# Completing a square for each off-diagonal term: 5 electrons in 4 orbitals of the radical [CH2]CC#N with its C3–N bond stretched to 1.95 Å

The radical C₃H₄N (SMILES [CH2]CC#N, with its heavy atoms numbered from the left), with its C3–N bond stretched from 1.14 to 1.95 Å. We keep 5 electrons in 4 atom-centred combinations of ROHF/6-31G orbitals of the doublet, and freeze the other 24. They are 1 = s(N), 2 = p(C3), 3 = p(N), 4 = p(C1). Only the Coulomb integrals (pp|qq) and the larger exchange integrals (pq|pq) are kept, and the mean field of the others is included in h. Off-diagonal elements of h that are smaller than 20 millihartree are dropped.

H = Σ h_pq E_pq + ½ Σ (pq|rs) (E_pq E_rs − δ_qr E_ps), where E_pq = a†_p↑ a_q↑ + a†_p↓ a_q↓. It is defined by these rounded integrals, in units of 10 millihartree, with h_pq = h_qp and (pq|rs) = (qp|rs) = (rs|pq). Any others are zero.
h11 = −268, h22 = −128, h33 = −215, h44 = −99, h23 = −6, h24 = −5
(11|11) = 69, (11|22) = 25, (11|33) = 65, (11|44) = 13, (22|22) = 59, (22|33) = 26, (22|44) = 23, (33|33) = 66, (33|44) = 13, (44|44) = 55
(13|13) = 13

Proved bounds are rounded outwards, the gaps between them come from the printed numbers, and a number after “at most” is rounded up. Means, estimates and other approximate numbers below are rounded one at a time, so a list of them can miss its exact total in the last digit, and one that shows as zero may just be small. The bounds and gains that are used to compare choices come from unrounded coefficients, so a proof with rounded ones can differ from them. Choices that are combined are tuned again together, so their gains do not simply add.

The aim is to bound the lowest energy E with three up and two down electrons from below, by using the Cauchy–Schwarz inequality to trade every term that moves electrons for terms that only count them.

## A trial state

H is small enough to diagonalize numerically, so we use the ground state and its energy to choose a short trial state, allowing up to nine configurations and 30 determinants in all. For an upper bound, mix these configurations, where |2↑↓↑⟩ means a†_1↑ a†_1↓ a†_2↑ a†_3↓ a†_4↑ acting on the vacuum, and so on:
φ1 = |2↑↓↑⟩ − |2↓↑↑⟩
φ2 = |202↑⟩
φ3 = |220↑⟩
φ4 = |20↑2⟩
φ5 = |22↑0⟩
φ6 = |2↑20⟩
φ7 = |2↑02⟩
φ8 = |022↑⟩
The determinant |2↑↓↑⟩ has the energy −2·268 − 128 − 215 − 99 + 69 + 2·25 + 2·65 + 2·13 + 26 + 23 + 13 − 13 = −654. By the Slater–Condon rules, the lower triangle of ⟨φi|H + 654|φj⟩ is
φ1: 0
φ2: −12, 10
φ3: −12, 0, 63
φ4: 5, 0, 0, 24
φ5: 5, 0, 0, 0, 44
φ6: 0, −5, 0, 0, 6, 31
φ7: 0, 0, 5, −6, 0, 0, 64
φ8: 0, 0, 13, 0, 0, 0, 0, 170
Take ψ = 50 φ1 + 38 φ2 + 9 φ3 − 8 φ4 − 6 φ5 + 6 φ6 − φ7 − φ8. Then ⟨ψ|H + 654|ψ⟩ = −42519 and ⟨ψ|ψ⟩ = 6663, so E ≤ −654 − 42519/6663 ≤ −660.38.

## The terms to pay for

Write a1 = a_1↑ and b1 = a_1↓, x1 = a1†a1 and y1 = b1†b1 for their occupations, x1′ = 1 − x1, and so on. Let D be the part of H that is diagonal in these occupations. Measured from −654, D has the values
|2↓↑↑⟩ 0, |2↑↓↑⟩ 0, |2↑↑↓⟩ 0, |202↑⟩ 10, |20↑2⟩ 24, |2↑20⟩ 31, |22↑0⟩ 44, |↓↑2↑⟩ 51, |↑↓2↑⟩ 51, |↑↑2↓⟩ 51, |220↑⟩ 63, |2↑02⟩ 64, |↑022⟩ 74, |↑220⟩ 96, |↑2↑↓⟩ 101, |↑↓↑2⟩ 101, |↓2↑↑⟩ 114, |↑2↓↑⟩ 114, |↓↑↑2⟩ 114, |↑↑↓2⟩ 114, |0↑22⟩ 169, |022↑⟩ 170, |↑202⟩ 214, |02↑2⟩ 269

The amplitude of a single hop can depend on the other occupations. Wherever the hop can act, we can rewrite it by using x + x′ = 1 and the fixed numbers of electrons: the x′ add up to 1 and the y add up to 2. We choose the form whose pieces will be cheapest, which usually means factors that are rarely 1 in ψ:
a3†a2: −6 becomes −6 y3′ − 6 y3
b3†b2: −6 becomes −6 x1′ − 6 x2′ − 6 x3′ − 6 x4′
a4†a2: −5 becomes −5 y1′ − 5 y1
b4†b2: −5 becomes −5 y1′ − 5 y1

The rest of H is then Σ t (X + X†), with these terms.

| term | X | t | 2t ⟨X⟩ in ψ |
| --- | --- | --- | --- |
| 1 | a1†b3†b1a3 | 13 | 0.00 |
| 2 | a3†b3†b1a1 | 13 | −0.04 |
| 3 | y3a3†a2 | −6 | −3.42 |
| 4 | y3′a3†a2 | −6 | −0.82 |
| 5 | x1′b3†b2 | −6 | 0.00 |
| 6 | x2′b3†b2 | −6 | −3.42 |
| 7 | x3′b3†b2 | −6 | −0.81 |
| 8 | x4′b3†b2 | −6 | −0.06 |
| 9 | y1a4†a2 | −5 | −0.79 |
| 10 | y1′a4†a2 | −5 | 0.00 |
| 11 | y1b4†b2 | −5 | −0.61 |
| 12 | y1′b4†b2 | −5 | 0.00 |

## Choosing how to factor each term

If X = ±A†B, and α and β are positive with αβ ≥ t², then
α A†A + β B†B + t (X + X†) = (αA ± tB)†(αA ± tB)/α + (β − t²/α) B†B ≥ 0.
So the term can be traded for −α A†A − β B†B, which is diagonal. In a state where these two have the means p and q, the best ratio is α/β = q/p, and the trade costs 2|t| √(pq). We want the factoring with the smallest pq, among those with at most two fermion operators in each factor. To estimate p and q, use ψ, adding 0.001 to the probability of every determinant, without normalizing again, so that none is free.

Term 2, a3†b3†b1a1:
(b3a3)†(b1a1): ⟨x3y3⟩ ≈ 0.2313 and ⟨x1y1⟩ ≈ 1.0088, which costs about 12.56
−(b1†a3)†(b3†a1): ⟨x3y1′⟩ ≈ 0.0092 and ⟨x1y3′⟩ ≈ 0.4115, which costs about 1.60
(a1†a3)†(b3†b1): ⟨x1′x3⟩ ≈ 0.0062 and ⟨y1y3′⟩ ≈ 0.4105, which costs about 1.31
(b1†b3)†(a3†a1): ⟨y1′y3⟩ ≈ 0.00815 and ⟨x1x3′⟩ ≈ 0.39351, which costs about 1.47
−(a1†b3)†(a3†b1): ⟨x1′y3⟩ ≈ 0.00315 and ⟨x3′y1⟩ ≈ 0.39051, which costs about 0.91
(a1†b1†)†(a3†b3†): ⟨x1′y1′⟩ ≈ 0.0032 and ⟨x3′y3′⟩ ≈ 0.0153, which costs about 0.18
Take (a1†b1†)†(a3†b3†).

Term 3, y3a3†a2:
(b3a3)†(b3a2): ⟨x3y3⟩ ≈ 0.231 and ⟨x2y3⟩ ≈ 0.390, which costs about 3.60
−(a2†b3)†(a3†b3): ⟨x2′y3⟩ ≈ 0.220 and ⟨x3′y3⟩ ≈ 0.378, which costs about 3.46
(y3)†(a3†a2): ⟨y3⟩ ≈ 0.609 and ⟨x2x3′⟩ ≈ 0.394, which costs about 5.88
(a2†a3)†(y3): ⟨x2′x3⟩ ≈ 0.608 and ⟨y3⟩ ≈ 0.609, which costs about 7.30
Take −(a2†b3)†(a3†b3).

Term 6, x2′b3†b2:
(a2†b3)†(a2†b2): ⟨x2′y3⟩ ≈ 0.220 and ⟨x2′y2⟩ ≈ 0.378, which costs about 3.46
−(a2†b2†)†(a2†b3†): ⟨x2′y2′⟩ ≈ 0.229 and ⟨x2′y3′⟩ ≈ 0.388, which costs about 3.58
(x2′)†(b3†b2): ⟨x2′⟩ ≈ 0.6075 and ⟨y2y3′⟩ ≈ 0.4008, which costs about 5.92
(b2†b3)†(x2′): ⟨y2′y3⟩ ≈ 0.605 and ⟨x2′⟩ ≈ 0.608, which costs about 7.28
Take (a2†b3)†(a2†b2).

Term 8, x4′b3†b2:
(a4†b3)†(a4†b2): ⟨x4′y3⟩ ≈ 0.008 and ⟨x4′y2⟩ ≈ 0.008, which costs about 0.10
−(a4†b2†)†(a4†b3†): ⟨x4′y2′⟩ ≈ 0.008 and ⟨x4′y3′⟩ ≈ 0.008, which costs about 0.10
(x4′)†(b3†b2): ⟨x4′⟩ ≈ 0.0168 and ⟨y2y3′⟩ ≈ 0.4008, which costs about 0.98
(b2†b3)†(x4′): ⟨y2′y3⟩ ≈ 0.6053 and ⟨x4′⟩ ≈ 0.0168, which costs about 1.21
Take (a4†b3)†(a4†b2).

Term 9, y1a4†a2:
(b1a4)†(b1a2): ⟨x4y1⟩ ≈ 0.9980 and ⟨x2y1⟩ ≈ 0.4073, which costs about 6.38
−(a2†b1)†(a4†b1): ⟨x2′y1⟩ ≈ 0.6045 and ⟨x4′y1⟩ ≈ 0.0138, which costs about 0.91
(y1)†(a4†a2): ⟨y1⟩ ≈ 1.0118 and ⟨x2x4′⟩ ≈ 0.0168, which costs about 1.30
(a2†a4)†(y1): ⟨x2′x4⟩ ≈ 0.608 and ⟨y1⟩ ≈ 1.012, which costs about 7.84
Take −(a2†b1)†(a4†b1).

## Balancing the squares

Factor the other terms by the same rule. The bound will be the lowest value of what is left of D, so no determinant may be lowered too far. Each proof is tuned with a small margin for rounding and a slight preference for small α and β, which can lower its bound a little. With the ratios that suit ψ, |2↑↑↓⟩ would be left at about −59.9. Shifting the ratios numerically, to make the lowest value as high as possible, gives these.

| term | t | X | α A†A | β B†B | slack in ψ |
| --- | --- | --- | --- | --- | --- |
| 1 | 13 | (a3†b1†)†(a1†b3†) | 13 x3′y1′ | 13 x1′y3′ | 0.00 |
| 2 | 13 | (a1†b1†)†(a3†b3†) | 101 x1′y1′ | 1.68 x3′y3′ | 0.00 |
| 3 | −6 | −(a2†b3)†(a3†b3) | 3.85 x2′y3 | 9.36 x3′y3 | 0.92 |
| 4 | −6 | −(a2†b3†)†(a3†b3†) | 0.68 x2′y3′ | 53 x3′y3′ | 0.09 |
| 5 | −6 | −(a1†b2†)†(a1†b3†) | 6 x1′y2′ | 6 x1′y3′ | 0.00 |
| 6 | −6 | (a2†b3)†(a2†b2) | 13.8 x2′y3 | 2.61 x2′y2 | 0.55 |
| 7 | −6 | (a3†b3)†(a3†b2) | 2.42 x3′y3 | 14.9 x3′y2 | 0.28 |
| 8 | −6 | (a4†b3)†(a4†b2) | 6 x4′y3 | 6 x4′y2 | 0.00 |
| 9 | −5 | −(a2†b1)†(a4†b1) | 4.09 x2′y1 | 6.12 x4′y1 | 1.73 |
| 10 | −5 | −(a2†b1†)†(a4†b1†) | 5 x2′y1′ | 5 x4′y1′ | 0.00 |
| 11 | −5 | (b4b1)†(b2b1) | 5.65 y1y4 | 4.43 y1y2 | 1.18 |
| 12 | −5 | −(b1†b2†)†(b1†b4†) | 5 y1′y2′ | 5 y1′y4′ | 0.00 |

What is left of D is
|2↓↑↑⟩ −11.81, |2↑↓↑⟩ −11.78, |2↑↑↓⟩ −11.77, |202↑⟩ −11.74, |20↑2⟩ 13.58, |2↑20⟩ 18.88, |22↑0⟩ 27.45, |↓↑2↑⟩ 45, |↑↓2↑⟩ 20.74, |↑↑2↓⟩ 35, |220↑⟩ −11.01, |2↑02⟩ 3.67, |↑022⟩ 46.35, |↑220⟩ 74, |↑2↑↓⟩ 90, |↑↓↑2⟩ 92.71, |↓2↑↑⟩ 90.57, |↑2↓↑⟩ 69.32, |↓↑↑2⟩ 83.35, |↑↑↓2⟩ 84.22, |0↑22⟩ 57, |022↑⟩ 64, |↑202⟩ 131.42, |02↑2⟩ 149
Its lowest value gives E ≥ −654 − 11.81 = −665.81. That is at most 5.43 below the upper bound. The slacks in the table account for 4.75, and determinants that are left above the lowest for 0.67. Rounding accounts for the remaining 0.01.

## Looking for better squares

No ratios can do much better with these squares, because they can't rule out a mixture of determinants with about these probabilities, in which the terms lower the energy by as much as the squares allow:
|2↓↑↑⟩ 0.483, |2↑↓↑⟩ 0.037, |2↑↑↓⟩ 0.383, |202↑⟩ 0.091, |220↑⟩ 0.0059, |0↑22⟩ 0.000018, |022↑⟩ 0.000014
These are rounded, and any under 0.000001 are left out, so they may not add up to exactly 1.

A new square can help only if it rules that mixture out.
- Another factoring can help only if its pq is smaller for the mixture.
- Putting 1 = a†a + aa† between A† and B, for any spin orbital, gives factors with one more fermion operator, which lower fewer determinants.
- A square of two products lets its term lower the energy, whatever its sign in ψ. If the term doesn't really lower the energy, add a third product that cancels the other two on ψ. Its cross terms change other terms' coefficients.

For each term, we scan all the other factorings, and all the ways to insert 1 just once in its present factoring, to find which cost least for the mixture. We also scan the terms' factors for a third product that cancels well. The candidates are the most promising few of each kind, judged by their costs and by the terms' signs in ψ.

With the best unrounded ratios, the squares so far give about −665.77. Here are the candidates that the scan picks, with costs from the unrounded probabilities, and each with the rise from that when all the ratios are balanced again (computed, not proved).
1. Factor some of term 1 as −(a3†b3)†(a1†b1). Its cost for the mixture goes from 0.00 to 0.00. Rise: 0.00.
2. Insert y2 + y2′ in term 2, for (a1†b1†b2)†(a3†b3†b2) − (a1†b1†b2†)†(a3†b2†b3†). Its cost for the mixture goes from 0.01 to 0.01. Rise: 0.00.
3. Factor some of term 6 as −(a2†b2†)†(a2†b3†). Its cost for the mixture goes from 2.51 to 2.51. Rise: 0.00.
4. Insert y4 + y4′ in term 9, for −(a2†b4b1)†(a4†b4b1) − (a2†b4†b1)†(a4†b4†b1). Its cost for the mixture goes from 4.69 to 0.00. Rise: 3.68.
5. Insert x4 + x4′ in term 11, for (b4b1a4)†(b2b1a4) + (a4†b4b1)†(a4†b2b1). Its cost for the mixture goes from 4.33 to 0.00. Rise: 3.33.
We add them in turn, largest rise first, and keep up to four that each gain more than 0.03 plus 6% of the gap to the upper bound, both alone and on top of those already kept. If together they close less than 15% of that gap, we keep none.
Take candidates 4 and 5, for a bound of about −660.65.

We scan again, and try five candidates, but none raises the bound by as much as 0.01 (computed, not proved).

## The improved proof

| term | t | X | α A†A | β B†B | slack in ψ |
| --- | --- | --- | --- | --- | --- |
| 1 | 13 | (a3†b1†)†(a1†b3†) | 13 x3′y1′ | 13 x1′y3′ | 0.00 |
| 2 | 13 | (a1†b1†)†(a3†b3†) | 139 x1′y1′ | 1.22 x3′y3′ | 0.00 |
| 3 | −6 | −(a2†b3)†(a3†b3) | 6.69 x2′y3 | 5.39 x3′y3 | 0.05 |
| 4 | −6 | −(a2†b3†)†(a3†b3†) | 0.93 x2′y3′ | 39.1 x3′y3′ | 0.01 |
| 5 | −6 | −(a1†b2†)†(a1†b3†) | 6 x1′y2′ | 6 x1′y3′ | 0.00 |
| 6 | −6 | (a2†b3)†(a2†b2) | 9.16 x2′y3 | 3.94 x2′y2 | 0.04 |
| 7 | −6 | (a3†b3)†(a3†b2) | 1.29 x3′y3 | 28 x3′y2 | 0.01 |
| 8 | −6 | (a4†b3)†(a4†b2) | 4.94 x4′y3 | 7.3 x4′y2 | 0.00 |
| 9 | −5 | −(a2†b4b1)†(a4†b4b1) | 5.81 x2′y1y4 | 4.31 x4′y1y4 | 0.06 |
| 9 | −5 | −(a2†b4†b1)†(a4†b4†b1) | 0.79 x2′y1y4′ | 32 x4′y1y4′ | 0.02 |
| 10 | −5 | −(a2†b1†)†(a4†b1†) | 5 x2′y1′ | 5 x4′y1′ | 0.00 |
| 11 | −5 | (b4b1a4)†(b2b1a4) | 23.8 x4y1y4 | 1.06 x4y1y2 | 0.03 |
| 11 | −5 | (a4†b4b1)†(a4†b2b1) | 2.39 x4′y1y4 | 10.5 x4′y1y2 | 0.06 |
| 12 | −5 | −(b1†b2†)†(b1†b4†) | 5 y1′y2′ | 5 y1′y4′ | 0.00 |

What is left of D is
|2↓↑↑⟩ −6.72, |2↑↓↑⟩ −6.68, |2↑↑↓⟩ −6.7, |202↑⟩ −6.64, |20↑2⟩ −6.54, |2↑20⟩ −5.94, |22↑0⟩ −5.8, |↓↑2↑⟩ 45, |↑↓2↑⟩ 21.21, |↑↑2↓⟩ 36.06, |220↑⟩ −6.38, |2↑02⟩ −0.12, |↑022⟩ 48.15, |↑220⟩ 73.76, |↑2↑↓⟩ 88.7, |↑↓↑2⟩ 91.13, |↓2↑↑⟩ 93.94, |↑2↓↑⟩ 61.32, |↓↑↑2⟩ 65.2, |↑↑↓2⟩ 89.32, |0↑22⟩ 19, |022↑⟩ 26, |↑202⟩ 132.68, |02↑2⟩ 111
Its lowest value gives E ≥ −654 − 6.72 = −660.72. That is at most 0.34 below the upper bound. The slacks in the table account for 0.28, and determinants that are left above the lowest for 0.05. Rounding accounts for the remaining 0.01.

## Result

So −660.72 ≤ E ≤ −660.38 is proved for this Hamiltonian. The window is 0.34 wide (about 3.4 millihartree), against the 6.38 by which the upper bound lies below the lowest determinant. Diagonalizing in floating point gives E ≈ −660.63, which isn't part of the proof.

# The same method for the π and unpaired electrons of the radical cation of formamidine

CH₄N₂⁺, the radical cation of formamidine (SMILES NC=N, with its heavy atoms numbered from the left). Bond lengths in Å: N1–C 1.31; C–N3 1.25. We keep 5 electrons in 4 atom-centred combinations of ROHF/cc-pVDZ orbitals of the doublet, and freeze the other 18. They are 1 = p(C), 2 = p(N3), 3 = p(N1), 4 = p′(N3). Only the Coulomb integrals (pp|qq) and the larger exchange integrals (pq|pq) are kept, and the mean field of the others is included in h. Off-diagonal elements of h that are smaller than 40 millihartree are dropped.

H = Σ h_pq E_pq + ½ Σ (pq|rs) (E_pq E_rs − δ_qr E_ps), where E_pq = a†_p↑ a_q↑ + a†_p↓ a_q↓. It is defined by these rounded integrals, in units of 5 millihartree, with h_pq = h_qp and (pq|rs) = (qp|rs) = (rs|pq). Any others are zero.
h11 = −408, h22 = −481, h33 = −401, h44 = −481, h12 = −34, h13 = −31
(11|11) = 129, (11|22) = 73, (11|33) = 70, (11|44) = 70, (22|22) = 144, (22|33) = 44, (22|44) = 123, (33|33) = 139, (33|44) = 46, (44|44) = 135
(24|24) = 8

The aim is to bound the lowest energy E with three up and two down electrons from below, by using the Cauchy–Schwarz inequality to trade every term that moves electrons for terms that only count them.

## A trial state

H is small enough to diagonalize numerically, so we use the ground state and its energy to choose a short trial state, allowing up to nine configurations and 30 determinants in all. For an upper bound, mix these configurations, where |022↑⟩ means a†_2↑ a†_2↓ a†_3↑ a†_3↓ a†_4↑ acting on the vacuum, and so on:
φ1 = |022↑⟩
φ2 = |↑↓2↑⟩ − |↓↑2↑⟩
φ3 = |↑2↓↑⟩ − |↓2↑↑⟩
φ4 = |2↑↓↑⟩ − |2↓↑↑⟩
φ5 = |202↑⟩
φ6 = |220↑⟩
The determinant |022↑⟩ has the energy −2·481 − 2·401 − 481 + 144 + 139 + 4·44 + 2·123 + 2·46 − 8 = −1456. By the Slater–Condon rules, the lower triangle of ⟨φi|H + 1456|φj⟩ is
φ1: 0
φ2: −68, 10
φ3: −62, 0, 12
φ4: 0, 62, 68, 82
φ5: 0, −68, 0, 0, 137
φ6: 0, 0, −62, 0, 0, 140
Take ψ = 50 φ1 + 31 φ2 + 28 φ3 − 16 φ4 + 10 φ5 + 8 φ6. Then ⟨ψ|H + 1456|ψ⟩ = −514098 and ⟨ψ|ψ⟩ = 6666, so E ≤ −1456 − 514098/6666 ≤ −1533.12.

## The terms to pay for

Measured from −1456, D has the values
|0↑22⟩ −5, |↓↑↑2⟩ −4, |↑↓↑2⟩ −4, |↑↑↓2⟩ −4, |022↑⟩ 0, |↓↑2↑⟩ 1, |↓2↑↑⟩ 6, |↑2↓↑⟩ 6, |↑2↑↓⟩ 6, |↑↓2↑⟩ 9, |↑↑2↓⟩ 9, |↑022⟩ 22, |↑220⟩ 29, |2↑↓↑⟩ 37, |2↓↑↑⟩ 45, |2↑↑↓⟩ 45, |20↑2⟩ 53, |02↑2⟩ 66, |22↑0⟩ 70, |2↑02⟩ 125, |202↑⟩ 137, |2↑20⟩ 139, |220↑⟩ 140, |↑202⟩ 165

The amplitude of a single hop can depend on the other occupations. Wherever the hop can act, we can rewrite it by using x + x′ = 1 and the fixed numbers of electrons: the x′ add up to 1 and the y add up to 2. We choose the form whose pieces will be cheapest, which usually means factors that are rarely 1 in ψ:
a2†a1: −34 becomes −34 y2′ − 34 y2
b2†b1: −34 becomes −34 x1′ − 34 x2′ − 34 x3′ − 34 x4′
a3†a1: −31 becomes −31 y3′ − 31 y3
b3†b1: −31 becomes −31 x1′ − 31 x2′ − 31 x3′ − 31 x4′

The rest of H is then Σ t (X + X†), with these terms.

| term | X | t | 2t ⟨X⟩ in ψ |
| --- | --- | --- | --- |
| 1 | a2†b4†b2a4 | 8 | 0.00 |
| 2 | a4†b4†b2a2 | 8 | 0.00 |
| 3 | y2a2†a1 | −34 | −20.38 |
| 4 | y2′a2†a1 | −34 | −3.16 |
| 5 | x1′b2†b1 | −34 | −15.81 |
| 6 | x2′b2†b1 | −34 | −3.16 |
| 7 | x3′b2†b1 | −34 | −4.57 |
| 8 | x4′b2†b1 | −34 | 0.00 |
| 9 | y3a3†a1 | −31 | −17.63 |
| 10 | y3′a3†a1 | −31 | −2.08 |
| 11 | x1′b3†b1 | −31 | −13.02 |
| 12 | x2′b3†b1 | −31 | −4.61 |
| 13 | x3′b3†b1 | −31 | −2.08 |
| 14 | x4′b3†b1 | −31 | 0.00 |

## Choosing how to factor each term

Term 3, y2a2†a1:
(b2a2)†(b2a1): ⟨x2y2⟩ ≈ 0.6289 and ⟨x1y2⟩ ≈ 0.3188, which costs about 30.45
−(a1†b2)†(a2†b2): ⟨x1′y2⟩ ≈ 0.4956 and ⟨x2′y2⟩ ≈ 0.1856, which costs about 20.62
(y2)†(a2†a1): ⟨y2⟩ ≈ 0.8144 and ⟨x1x2′⟩ ≈ 0.2036, which costs about 27.69
(a1†a2)†(y2): ⟨x1′x2⟩ ≈ 0.643 and ⟨y2⟩ ≈ 0.814, which costs about 49.20
Take −(a1†b2)†(a2†b2).

Term 7, x3′b2†b1:
(a3†b2)†(a3†b1): ⟨x3′y2⟩ ≈ 0.130 and ⟨x3′y1⟩ ≈ 0.051, which costs about 5.54
−(a3†b1†)†(a3†b2†): ⟨x3′y1′⟩ ≈ 0.12061 and ⟨x3′y2′⟩ ≈ 0.04140, which costs about 4.81
(x3′)†(b2†b1): ⟨x3′⟩ ≈ 0.1716 and ⟨y1y2′⟩ ≈ 0.2056, which costs about 12.77
(b1†b2)†(x3′): ⟨y1′y2⟩ ≈ 0.6448 and ⟨x3′⟩ ≈ 0.1716, which costs about 22.62
Take −(a3†b1†)†(a3†b2†).

Term 9, y3a3†a1:
(b3a3)†(b3a1): ⟨x3y3⟩ ≈ 0.6874 and ⟨x1y3⟩ ≈ 0.3242, which costs about 29.27
−(a1†b3)†(a3†b3): ⟨x1′y3⟩ ≈ 0.5222 and ⟨x3′y3⟩ ≈ 0.1590, which costs about 17.87
(y3)†(a3†a1): ⟨y3⟩ ≈ 0.8464 and ⟨x1x3′⟩ ≈ 0.1716, which costs about 23.63
(a1†a3)†(y3): ⟨x1′x3⟩ ≈ 0.643 and ⟨y3⟩ ≈ 0.846, which costs about 45.73
Take −(a1†b3)†(a3†b3).

Term 10, y3′a3†a1:
(b3†a3)†(b3†a1): ⟨x3y3′⟩ ≈ 0.165 and ⟨x1y3′⟩ ≈ 0.057, which costs about 6.01
−(a1†b3†)†(a3†b3†): ⟨x1′y3′⟩ ≈ 0.1206 and ⟨x3′y3′⟩ ≈ 0.0126, which costs about 2.42
(y3′)†(a3†a1): ⟨y3′⟩ ≈ 0.1776 and ⟨x1x3′⟩ ≈ 0.1716, which costs about 10.82
(a1†a3)†(y3′): ⟨x1′x3⟩ ≈ 0.6428 and ⟨y3′⟩ ≈ 0.1776, which costs about 20.95
Take −(a1†b3†)†(a3†b3†).

## Balancing the squares

Factor the other terms by the same rule. With the ratios that suit ψ, |↑022⟩ would be left at about −208.8. Shifting the ratios numerically, to make the lowest value as high as possible, gives these.

| term | t | X | α A†A | β B†B | slack in ψ |
| --- | --- | --- | --- | --- | --- |
| 1 | 8 | −(a4†b4)†(a2†b2) | 45 x4′y4 | 1.43 x2′y2 | 0.26 |
| 2 | 8 | −(a2†b4)†(a4†b2) | 0.86 x2′y4 | 75 x4′y2 | 0.00 |
| 3 | −34 | −(a1†b2)†(a2†b2) | 55.1 x1′y2 | 20.99 x2′y2 | 10.60 |
| 4 | −34 | −(a1†b2†)†(a2†b2†) | 18.8 x1′y2′ | 61.5 x2′y2′ | 0.47 |
| 5 | −34 | −(a1†b1†)†(a1†b2†) | 36.8 x1′y1′ | 31.42 x1′y2′ | 2.52 |
| 6 | −34 | −(a2†b1†)†(a2†b2†) | 28 x2′y1′ | 41.3 x2′y2′ | 1.49 |
| 7 | −34 | −(a3†b1†)†(a3†b2†) | 35 x3′y1′ | 33.03 x3′y2′ | 0.81 |
| 8 | −34 | (a4†b2)†(a4†b1) | 12.49 x4′y2 | 92.6 x4′y1 | 0.00 |
| 9 | −31 | −(a1†b3)†(a3†b3) | 20.19 x1′y3 | 47.6 x3′y3 | 0.27 |
| 10 | −31 | −(a1†b3†)†(a3†b3†) | 10.21 x1′y3′ | 94.2 x3′y3′ | 0.02 |
| 11 | −31 | −(a1†b1†)†(a1†b3†) | 15.26 x1′y1′ | 63 x1′y3′ | 0.11 |
| 12 | −31 | −(a2†b1†)†(a2†b3†) | 17.64 x2′y1′ | 54.5 x2′y3′ | 0.02 |
| 13 | −31 | −(a3†b1†)†(a3†b3†) | 7.75 x3′y1′ | 124 x3′y3′ | 0.02 |
| 14 | −31 | (a4†b3)†(a4†b1) | 58.6 x4′y3 | 16.4 x4′y1 | 0.00 |

What is left of D is
|0↑22⟩ −127.47, |↓↑↑2⟩ −127.43, |↑↓↑2⟩ −127.42, |↑↑↓2⟩ −127.38, |022↑⟩ −127.35, |↓↑2↑⟩ −69.41, |↓2↑↑⟩ −122.31, |↑2↓↑⟩ −84.35, |↑2↑↓⟩ −126.49, |↑↓2↑⟩ −59.06, |↑↑2↓⟩ −94.6, |↑022⟩ −127.3, |↑220⟩ −117.09, |2↑↓↑⟩ −43.63, |2↓↑↑⟩ −31.92, |2↑↑↓⟩ −109, |20↑2⟩ −105.16, |02↑2⟩ −114.37, |22↑0⟩ −126.49, |2↑02⟩ −126.23, |202↑⟩ 34.2, |2↑20⟩ −28.6, |220↑⟩ −78.2, |↑202⟩ −95.95
Its lowest value gives E ≥ −1456 − 127.47 = −1583.47. That is at most 50.35 below the upper bound. The slacks in the table account for 16.59, and determinants that are left above the lowest for 33.74. Rounding accounts for the remaining 0.02.

## Looking for better squares

No ratios can do much better with these squares, because they can't rule out a mixture of determinants with about these probabilities, in which the terms lower the energy by as much as the squares allow:
|0↑22⟩ 0.420, |↓↑↑2⟩ 0.108, |↑↓↑2⟩ 0.077, |↑↑↓2⟩ 0.190, |022↑⟩ 0.029, |↑2↑↓⟩ 0.0023, |↑022⟩ 0.161, |↑220⟩ 0.000067, |22↑0⟩ 0.00034, |2↑02⟩ 0.012
These are rounded, and any under 0.000001 are left out, so they may not add up to exactly 1.

With the best unrounded ratios, the squares so far give about −1583.38. Here are the candidates that the scan picks, with costs from the unrounded probabilities, and each with the rise from that when all the ratios are balanced again (computed, not proved).
1. Factor some of term 5 as (a1†b2)†(a1†b1). Its cost for the mixture goes from 33.15 to 3.83. Rise: 7.86.
2. Insert y2 + y2′ in term 5, for (a1†b1†b2)†(y2′a1†). Its cost for the mixture goes from 33.15 to 8.45. Rise: 7.70.
3. Insert y1 + y1′ in term 6, for (y1′a2†)†(a2†b2†b1). Its cost for the mixture goes from 13.30 to 0.00. Rise: 4.52.
4. Factor some of term 7 as (a3†b2)†(a3†b1). Its cost for the mixture goes from 13.32 to 0.00. Rise: 5.52.
5. Insert y2 + y2′ in term 7, for (a3†b1†b2)†(y2′a3†). Its cost for the mixture goes from 13.32 to 0.00. Rise: 4.60.
Take candidates 1, 3 and 4, for a bound of about −1566.14. The other large rises overlap with these.

What can't be ruled out now is a mixture of determinants with about these probabilities, in which the terms lower the energy by as much as the squares allow:
|↓↑↑2⟩ 0.187, |↑↓↑2⟩ 0.414, |022↑⟩ 0.260, |↑2↓↑⟩ 0.040, |↑2↑↓⟩ 0.0100, |↑↑2↓⟩ 0.00015, |↑220⟩ 0.00010, |2↑↑↓⟩ 0.0013, |20↑2⟩ 0.075, |2↑02⟩ 0.013
These are rounded, and any under 0.000001 are left out, so they may not add up to exactly 1.

With the best unrounded ratios, the squares so far give about −1566.14. Here are the candidates that the scan picks, with costs from the unrounded probabilities, and each with the rise from that when all the ratios are balanced again (computed, not proved).
1. Factor some of term 1 as (a4†b2†)†(a2†b4†). Its cost for the mixture goes from 1.10 to 0.00. Rise: 0.72.
2. Insert y4 + y4′ in term 3, for −(a1†b4b2)†(a2†b4b2) − (a1†b4†b2)†(a2†b4†b2). Its cost for the mixture goes from 22.31 to 0.00. Rise: 9.09.
3. Insert y4 + y4′ in term 5, for −(a1†b1†b4)†(a1†b2†b4) − (a1†b1†b4†)†(a1†b2†b4†). Its cost for the mixture goes from 15.01 to 0.01. Rise: 1.57.
4. Factor some of term 12 as (a2†b3)†(a2†b1). Its cost for the mixture goes from 27.89 to 0.00. Rise: 12.21.
5. Insert y3 + y3′ in term 12, for (a2†b1†b3)†(y3′a2†). Its cost for the mixture goes from 27.89 to 0.00. Rise: 10.83.
Take candidate 4, for a bound of about −1553.93.

We allow only two rounds, so we stop here.

## The improved proof

| term | t | X | α A†A | β B†B | slack in ψ |
| --- | --- | --- | --- | --- | --- |
| 1 | 8 | −(a4†b4)†(a2†b2) | 48 x4′y4 | 1.34 x2′y2 | 0.24 |
| 2 | 8 | −(a2†b4)†(a4†b2) | 1.57 x2′y4 | 41 x4′y2 | 0.00 |
| 3 | −34 | −(a1†b2)†(a2†b2) | 21.22 x1′y2 | 54.5 x2′y2 | 0.02 |
| 4 | −34 | −(a1†b2†)†(a2†b2†) | 17.41 x1′y2′ | 66.4 x2′y2′ | 0.34 |
| 5 | −14.4 | −(a1†b1†)†(a1†b2†) | 13.83 x1′y1′ | 15 x1′y2′ | 0.65 |
| 5 | −19.6 | (a1†b2)†(a1†b1) | 18.84 x1′y2 | 20.4 x1′y1 | 5.51 |
| 6 | −34 | (y1′a2†)†(a2†b2†b1) | 26.76 x2′y1′ | 43.2 x2′y1y2′ | 1.34 |
| 7 | −3.2 | −(a3†b1†)†(a3†b2†) | 1.86 x3′y1′ | 5.53 x3′y2′ | 0.00 |
| 7 | −30.8 | (a3†b2)†(a3†b1) | 17.8 x3′y2 | 53.3 x3′y1 | 0.68 |
| 8 | −34 | (a4†b2)†(a4†b1) | 14.77 x4′y2 | 78.3 x4′y1 | 0.00 |
| 9 | −31 | −(a1†b3)†(a3†b3) | 14.5 x1′y3 | 66.3 x3′y3 | 0.24 |
| 10 | −31 | −(a1†b3†)†(a3†b3†) | 8.74 x1′y3′ | 110 x3′y3′ | 0.00 |
| 11 | −31 | −(a1†b1†)†(a1†b3†) | 29.76 x1′y1′ | 32.3 x1′y3′ | 1.94 |
| 12 | −1.7 | −(a2†b1†)†(a2†b3†) | 1.38 x2′y1′ | 2.1 x2′y3′ | 0.03 |
| 12 | −29.3 | (a2†b3)†(a2†b1) | 23.08 x2′y3 | 37.2 x2′y1 | 1.30 |
| 13 | −31 | −(a3†b1†)†(a3†b3†) | 17.93 x3′y1′ | 53.6 x3′y3′ | 0.54 |
| 14 | −31 | (a4†b3)†(a4†b1) | 58.7 x4′y3 | 16.38 x4′y1 | 0.00 |

What is left of D is
|0↑22⟩ −95.5, |↓↑↑2⟩ −97.85, |↑↓↑2⟩ −91.65, |↑↑↓2⟩ −95.62, |022↑⟩ −98.15, |↓↑2↑⟩ −66.31, |↓2↑↑⟩ −95.5, |↑2↓↑⟩ −97.89, |↑2↑↓⟩ −97.77, |↑↓2↑⟩ −98.06, |↑↑2↓⟩ −97.7, |↑022⟩ −97.19, |↑220⟩ −85.47, |2↑↓↑⟩ −88.13, |2↓↑↑⟩ −50.14, |2↑↑↓⟩ −97.68, |20↑2⟩ −97.47, |02↑2⟩ −58.69, |22↑0⟩ −80.45, |2↑02⟩ −97.43, |202↑⟩ −32.88, |2↑20⟩ −14.38, |220↑⟩ −94.7, |↑202⟩ −36.19
Its lowest value gives E ≥ −1456 − 98.15 = −1554.15. That is at most 21.03 below the upper bound. The slacks in the table account for 12.83, and determinants that are left above the lowest for 8.19. Rounding accounts for the remaining 0.01.

## Result

So −1554.15 ≤ E ≤ −1533.12 is proved for this Hamiltonian. The window is 21.03 wide (about 105 millihartree), against the 72.12 by which the upper bound lies below the lowest determinant. Diagonalizing in floating point gives E ≈ −1533.38, which isn't part of the proof.